Ground state of 15 particles with the Coulomb repulsion 1/r on a cone

15 identical classical particles lie on the cone z = ρ, ρ ≤ 1 (ρ is the distance from the z axis). Each of the 105 pairs adds v = 1/r, with r the straight-line distance. Enclose the lowest energy E₀ over all configurations.

Bounds, including the cost of any other n, are rounded outwards (lower ones down, upper ones up). Gaps come from the printed bounds, and shares of the gap are rounded so that they add up.

The tangent in r² at r = 1.46 gives v ≥ 1.0273 − 0.16067r² (rounded outwards). All points lie in a ball of squared radius 1, so Σ_pairs r² ≤ 225, and E₀ ≥ 71.7. A regular 15-gon at ρ = 1 has the distances 0.416, 0.813, 1.176, 1.486, 1.732, 1.902, 1.989. Unrounded, they give v = 2.405, 1.229, 0.8507, 0.6728, 0.5774, 0.5257, 0.5028, so E₀ ≤ 101.46.

The best of 600 numerical descents (point group C2v), with its particles grouped by place on the meridian, and with distances and energies from the unrounded positions:
particles | ρ | z | azimuths φ (°) | nearest r | Σv within
1 | 0 | 0 | – | 0.594 | 0
2 | 0.42 | 0.42 | 15 195 | 0.594 | 1.1895
12 | 1 | 1 | 0 31 61 91 120 150 180 211 241 271 300 330 | 0.51 to 0.52 | 59.8155
Pairs between rows add 3.3644 (1 with 2), 8.4853 (1 with 3), 20.8715 (2 with 3). The total, verified and rounded up, gives E₀ ≤ 93.7262.

Let K(x, x′) = Σ_m K_m(s, s′) cos m(φ − φ′), s being the place on the meridian. If each K_m is a positive semidefinite form in a few functions of s, then Σ_ij K, with i = j included, is a sum of squares. Subtracting it and sharing the one-body terms among the pairs gives E₀ ≥ 105 min [v − 2K(x, x′) + W(x) + W(x′)] with W = −K(x, x)/14. With functions adapted to the trial configuration above, a semidefinite program picks K at sampled positions, and the minimum is then bounded rigorously on small cells that cover all positions. Its dual, the relaxed optimum, is a pair distribution that no configuration need have. The table gives its (uncertified) particle count and mean z in zones cut midway between the rows above, omitting zones with under 0.01 and merging neighbours whose means nearly coincide. Gaps are relative to 15a|v′(a)| = 29.3, with a = 0.512 the median nearest distance.
functions for m = 0, 1, … | relaxed optimum | lower bound | gap | seconds
3 2 1 | 1 at ≈0, 14 at 1 | 80.6 | 45% | 3.7
4 2 2 1 1 1 | 1.4 at ≈0, 1.02 at 0.47, 12.58 at 1 | 90.99 | 9.3% | 5.0
6 4 3 3 2 1 1 1 1 | 1 at ≈0, 2 at 0.43, 12 at 1 | 93.468 | 0.88% | 5.9
8 6 5 5 4 3 3 2 2 1 1 1 | 1 at ≈0, 2.1 at 0.43, 11.9 at 1 | 93.7099 | 0.056% | 5.4
11 9 8 7 6 6 5 4 4 3 3 2 2 1 1 1 1 | 1 at ≈0, 2.1 at 0.43, 11.9 at 1 | 93.7124 | 0.047% | 7.3

A harmonic costs nothing on a thin ring where its own sum vanishes. On the trial's largest row, the unrounded angles give Σ_ij cos m(φ − φ′) = 0, 0.02, 0, 0.0003, 0, 6×10⁻⁵, 0, 0.003, 0, 0.43, 0, 142.74, 0, 0.86 for m = 1 to 14. Of the best kernel's gap of 0.0138 (with shares from unrounded values), 37% is the trial's Σ_ij K, led by m = 0 (18%), m = 2 (10%), m = 8 (4%) and m = 10 (3%). Passing from sampled positions to whole cells loses 39%, and the rest is pairs above the minimum.

The number n of particles with z < 0.71875 is 3 in the trial and 3.1 in the best kernel's relaxed optimum. Once n is fixed, pairs with two, one or no particles there can have separate minima. For n = 3 a new kernel gives 3 × 0.7729791 + 36 × 0.8928957 + 66 × 0.8977952 ≥ 93.7176. One more kernel is made for n = 0 to 2 together and one for n = 4 to 15 together (28 s in all), and each n takes the best bound from any kernel, the earlier ones included:
n | E, at least
0 | 95.7255
1 | 95.4451
2 | 94.4426
3 | 93.7176
4 | 94.0236
5 | 94.6915
6 to 15 | 95.3757
Every ground state thus has n = 3, and any other n costs at least 0.29 more. In all, 93.7176 ≤ E₀ ≤ 93.7262, a gap of 0.029% against the tangent's 75%.